Testing the correlations of five spins 1/2

Let Cᵢⱼ = 4⟨Sᵢ·Sⱼ⟩, with ħ = 1. Does any state have these values?
  (a) C₁₂ = −1.1, C₁₃ = −0.8, C₁₄ = −1, C₁₅ = −0.7, C₂₃ = −0.4, C₂₄ = −0.9, C₂₅ = −1.1, C₃₄ = −0.9, C₃₅ = −1.5, C₄₅ = −0.6
  (b) C₁₂ = −0.3, C₁₃ = −0.2, C₁₄ = 0, C₁₅ = −1.8, C₂₃ = 0, C₂₄ = −0.9, C₂₅ = 0, C₃₄ = −2.1, C₃₅ = −0.9, C₄₅ = 0
  (c) C₁₂ = −0.4, C₁₃ = 0.3, C₁₄ = −1.2, C₁₅ = −1.3, C₂₃ = −0.7, C₂₄ = −0.3, C₂₅ = −1.3, C₃₄ = −2, C₃₅ = −0.4, C₄₅ = −0.5

(a) Each lies in a pair's range, [−3, 1]. The total spin S of a group fixes Σ Sᵢ·Sⱼ over its pairs at [S(S+1) − Σ s(s+1)]/2, and two groups with largest spins a ≥ b have a scalar product of at least −b(a + 1). So sums of C have floors, which the tables test on each group of sites.

For three sites, the sum over all pairs is at least 4·(3/4 − 3·(3/4))/2, at S = 1/2. The sum from each site in turn to the rest, such as C₁₂ + C₁₃, is at least 4·(−1/2)·2.
sites | all pairs ≥ −3 | each site with the rest ≥ −4
1 2 3 | −2.3 | −1.9, −1.5, −1.2
1 2 4 | −3 | −2.1, −2, −1.9
1 2 5 | −2.9 | −1.8, −2.2, −1.8
1 3 4 | −2.7 | −1.8, −1.7, −1.9
1 3 5 | −3 | −1.5, −2.3, −2.2
1 4 5 | −2.3 | −1.7, −1.6, −1.3
2 3 4 | −2.2 | −1.3, −1.3, −1.8
2 3 5 | −3 | −1.5, −1.9, −2.6
2 4 5 | −2.6 | −2, −1.5, −1.7
3 4 5 | −3 | −2.4, −1.5, −2.1

For four sites, the sum over all pairs is at least 4·(0 − 4·(3/4))/2, at S = 0. The sum from each site in turn to the rest, such as C₁₂ + C₁₃ + C₁₄, is at least 4·(−1/2)·(5/2). The three ways of splitting them into two pairs give sums such as C₁₃ + C₁₄ + C₂₃ + C₂₄, of at least 4·(−1)·2.
sites | all pairs ≥ −6 | each site with the rest ≥ −5 | two against two ≥ −8
1 2 3 4 | −5.1 | −2.9, −2.4, −2.1, −2.8 | −3.1, −3.4, −3.7
1 2 3 5 | −5.6 | −2.6, −2.6, −2.7, −3.3 | −3, −3.7, −4.5
1 2 4 5 | −5.4 | −2.8, −3.1, −2.5, −2.4 | −3.7, −3.3, −3.8
1 3 4 5 | −5.5 | −2.5, −3.2, −2.5, −2.8 | −4.1, −3, −3.9
2 3 4 5 | −5.4 | −2.4, −2.8, −2.4, −3.2 | −4.4, −3, −3.4

For five sites, the sum over all pairs is at least 4·(3/4 − 5·(3/4))/2, at S = 1/2. The sum from each site in turn to the rest, such as C₁₂ + C₁₃ + C₁₄ + C₁₅, is at least 4·(−1/2)·3.
sites | all pairs ≥ −6 | each site with the rest ≥ −6
1 2 3 4 5 | −9 | −3.6, −3.5, −3.6, −3.4, −3.9

So no state has them: C₁₂ + C₁₃ + C₁₄ + C₁₅ + C₂₃ + C₂₄ + C₂₅ + C₃₄ + C₃₅ + C₄₅ = −1.1 − 0.8 − 1 − 0.7 − 0.4 − 0.9 − 1.1 − 0.9 − 1.5 − 0.6 = −9 is 50% beyond its floor.

(b) Each lies in a pair's range, [−3, 1].

sites | all pairs ≥ −3 | each site with the rest ≥ −4
1 2 3 | −0.5 | −0.5, −0.3, −0.2
1 2 4 | −1.2 | −0.3, −1.2, −0.9
1 2 5 | −2.1 | −2.1, −0.3, −1.8
1 3 4 | −2.3 | −0.2, −2.3, −2.1
1 3 5 | −2.9 | −2, −1.1, −2.7
1 4 5 | −1.8 | −1.8, 0, −1.8
2 3 4 | −3 | −0.9, −2.1, −3
2 3 5 | −0.9 | 0, −0.9, −0.9
2 4 5 | −0.9 | −0.9, −0.9, 0
3 4 5 | −3 | −3, −2.1, −0.9

sites | all pairs ≥ −6 | each site with the rest ≥ −5 | two against two ≥ −8
1 2 3 4 | −3.5 | −0.5, −1.2, −2.3, −3 | −1.1, −2.4, −3.5
1 2 3 5 | −3.2 | −2.3, −0.3, −1.1, −2.7 | −2, −3, −1.4
1 2 4 5 | −3 | −2.1, −1.2, −0.9, −1.8 | −2.7, −3, −0.3
1 3 4 5 | −5 | −2, −3.2, −2.1, −2.7 | −4.8, −4.1, −1.1
2 3 4 5 | −3.9 | −0.9, −3, −3, −0.9 | −3.9, −2.1, −1.8

sites | all pairs ≥ −6 | each site with the rest ≥ −6
1 2 3 4 5 | −6.2 | −2.3, −1.2, −3.2, −3, −2.7

So no state has them: C₁₂ + C₁₃ + C₁₄ + C₁₅ + C₂₃ + C₂₄ + C₂₅ + C₃₄ + C₃₅ + C₄₅ = −0.3 − 0.2 − 1.8 − 0.9 − 2.1 − 0.9 = −6.2 is 3.3% beyond its floor.

(c) Each lies in a pair's range, [−3, 1].

sites | all pairs ≥ −3 | each site with the rest ≥ −4
1 2 3 | −0.8 | −0.1, −1.1, −0.4
1 2 4 | −1.9 | −1.6, −0.7, −1.5
1 2 5 | −3 | −1.7, −1.7, −2.6
1 3 4 | −2.9 | −0.9, −1.7, −3.2
1 3 5 | −1.4 | −1, −0.1, −1.7
1 4 5 | −3 | −2.5, −1.7, −1.8
2 3 4 | −3 | −1, −2.7, −2.3
2 3 5 | −2.4 | −2, −1.1, −1.7
2 4 5 | −2.1 | −1.6, −0.8, −1.8
3 4 5 | −2.9 | −2.4, −2.5, −0.9

sites | all pairs ≥ −6 | each site with the rest ≥ −5 | two against two ≥ −8
1 2 3 4 | −4.3 | −1.3, −1.4, −2.4, −3.5 | −1.9, −4.3, −2.4
1 2 3 5 | −3.8 | −1.4, −2.4, −0.8, −3 | −3, −2.8, −1.8
1 2 4 5 | −5 | −2.9, −2, −2, −3.1 | −4.1, −2.5, −3.4
1 3 4 5 | −5.1 | −2.2, −2.1, −3.7, −2.2 | −4.9, −3.5, −1.8
2 3 4 5 | −5.2 | −2.3, −3.1, −2.8, −2.2 | −4, −4.5, −1.9

sites | all pairs ≥ −6 | each site with the rest ≥ −6
1 2 3 4 5 | −7.8 | −2.6, −2.7, −2.8, −4, −3.5

So no state has them: C₁₂ + C₁₃ + C₁₄ + C₁₅ + C₂₃ + C₂₄ + C₂₅ + C₃₄ + C₃₅ + C₄₅ = −0.4 + 0.3 − 1.2 − 1.3 − 0.7 − 0.3 − 1.3 − 2 − 0.4 − 0.5 = −7.8 is 30% beyond its floor.